Sums of squares for the XY chain in a transverse field

Each site n ∈ ℤ has a spin ½, with Pauli matrices Xₙ, Yₙ, Zₙ, and

H = Σₙ [−XₙXₙ₊₁ − 0.75 YₙYₙ₊₁ − 0.25 Zₙ].

Bound the ground-state energy per site, e, by writing H as a constant plus squares.

Bounds are rounded outwards (lower ones down, upper ones up). Gaps come from the printed numbers.

Term by term, e ≥ −2. Anticommuting terms do better: (−X₁X₂ − 0.75Y₂Y₃ − 0.25Z₂)² = 1.625, so e ≥ −√1.625 ≥ −1.275.

A square A†A has a nonnegative mean, and a Pauli string's lies in [−1, 1]. Write ≃ for equality once summed over translates.
A = 3Z₁ + 8Z₂ − 8Z₃ − 3Z₄ + 7iX₂Y₃ − 7iY₂X₃ has A†A = 244 + 48Z₁Z₂ − 224X₂X₃ − 224Y₂Y₃ − 226Z₂Z₃ + 48Z₃Z₄ − 48Z₁Z₃ − 48Z₂Z₄ − 18Z₁Z₄ ≃ 244 − 224X₁X₂ − 224Y₁Y₂ − 130Z₁Z₂ − 96Z₁Z₃ − 18Z₁Z₄.
B = 2 + Z₂ − 10Z₃ − 6Z₄ − 3Z₅ + 2iX₁Y₂ + 7iX₂Y₃ − 5iY₂X₃ has B†B = 228 + 4Z₂ − 40Z₃ − 24Z₄ − 12Z₅ + 4X₁X₂ − 150X₂X₃ − 114Y₂Y₃ − 90Z₂Z₃ + 120Z₃Z₄ + 36Z₄Z₅ − 20X₁X₃ − 12Z₂Z₄ + 60Z₃Z₅ − 6Z₂Z₅ ≃ 228 − 72Z₁ − 146X₁X₂ − 114Y₁Y₂ + 66Z₁Z₂ − 20X₁X₃ + 48Z₁Z₃ − 6Z₁Z₄.
C = 2 − 11Z₂ − 5Z₃ − 3Z₄ − 2Z₅ + 6iX₁Y₂ − 3iY₁X₂ + 3iY₂X₃ has C†C = 217 − 44Z₂ − 20Z₃ − 12Z₄ − 8Z₅ − 132X₁X₂ − 66Y₁Y₂ − 36Z₁Z₂ − 66X₂X₃ + 30Y₂Y₃ + 110Z₂Z₃ + 30Z₃Z₄ + 12Z₄Z₅ + 36X₁X₃ + 66Z₂Z₄ + 20Z₃Z₅ + 44Z₂Z₅ ≃ 217 − 84Z₁ − 198X₁X₂ − 36Y₁Y₂ + 116Z₁Z₂ + 36X₁X₃ + 86Z₁Z₃ + 44Z₁Z₄.
The summand of H is then ≃ 0.00209 A†A + 0.0021 B†B + 0.00114 C†C − 1.23614 − 0.00304 Z₁ + 0.00048 X₁X₂ − 0.0014 Y₁Y₂ + 0.00086 Z₁Z₂ + 0.00096 X₁X₃ + 0.0018 Z₁Z₃ + 0.00006 Z₁Z₄, so e ≥ −1.24474, after subtracting the sizes of the leftover strings.

Matrix-product states of bond dimension χ give e ≤ −1.152 (χ = 2) and −1.157 (χ = 4 to 32). From its unrounded means, the best has ⟨A†A⟩ = 9.7, ⟨B†B⟩ = 18.4 and ⟨C†C⟩ = 17. With their weights these contribute 0.020 + 0.039 + 0.019 = 0.078 to its excess of about 0.088 over −1.24474, and the leftover strings the rest. The best product state found has −1.016, which puts the correlation energy at about 0.141. Gaps to −1.157 below are fractions of that.

A semidefinite program finds the best squares built from all strings, of limited length, in a window of sites, with leftover terms of H bounded by their size:

most factors | most sites spanned | window | strings | e ≥ | gap | time
1 | 1 | 4 | 13 | −1.75001 | 421% | 0.01 s
1 | 1 | 12 | 37 | −1.75001 | 421% | 0.02 s
2 | 2 | 4 | 40 | −1.251 | 67% | 0.02 s
2 | 2 | 10 | 112 | −1.194 | 26% | 0.1 s
2 | 3 | 6 | 100 | −1.197 | 28% | 0.1 s
3 | 3 | 4 | 112 | −1.251 | 67% | 0.07 s
3 | 3 | 6 | 208 | −1.188 | 22% | 0.8 s
2 | 3 | 10 | 184 | −1.179 | 16% | 0.6 s
3 | 3 | 8 | 304 | −1.174 | 12% | 4 s
3 | 4 | 6 | 397 | −1.188 | 22% | 3 s

So −1.174 ≤ e ≤ −1.157. The lower bound comes from the row (3, 3, 8), by a separate certificate that is not printed. The row (2, 3, 10) falls from −1.179 to −1.192 when the squares may not use Zₙ anywhere, −1.187 without YₙXₙ₊₁, −1.187 without XₙYₙ₊₁, −1.182 without Xₙ, −1.181 without XₙXₙ₊₁, −1.181 without the identity, −1.181 without XₙXₙ₊₂ and −1.181 without YₙYₙ₊₁. Other strings, which it uses no more than these, were not tested.

uncertified mean | best row's optimum | trial state
XₙXₙ₊₁ | 0.795 | 0.832
YₙYₙ₊₁ | 0.475 | 0.405
Zₙ | 0.087 | 0.090
ZₙZₙ₊₁ | −0.369 | −0.329
XₙXₙ₊₂ | 0.643 | 0.703
ZₙZₙ₊₂ | −0.0004 | 0.002
ZₙZₙ₊₃ | −0.040 | −0.012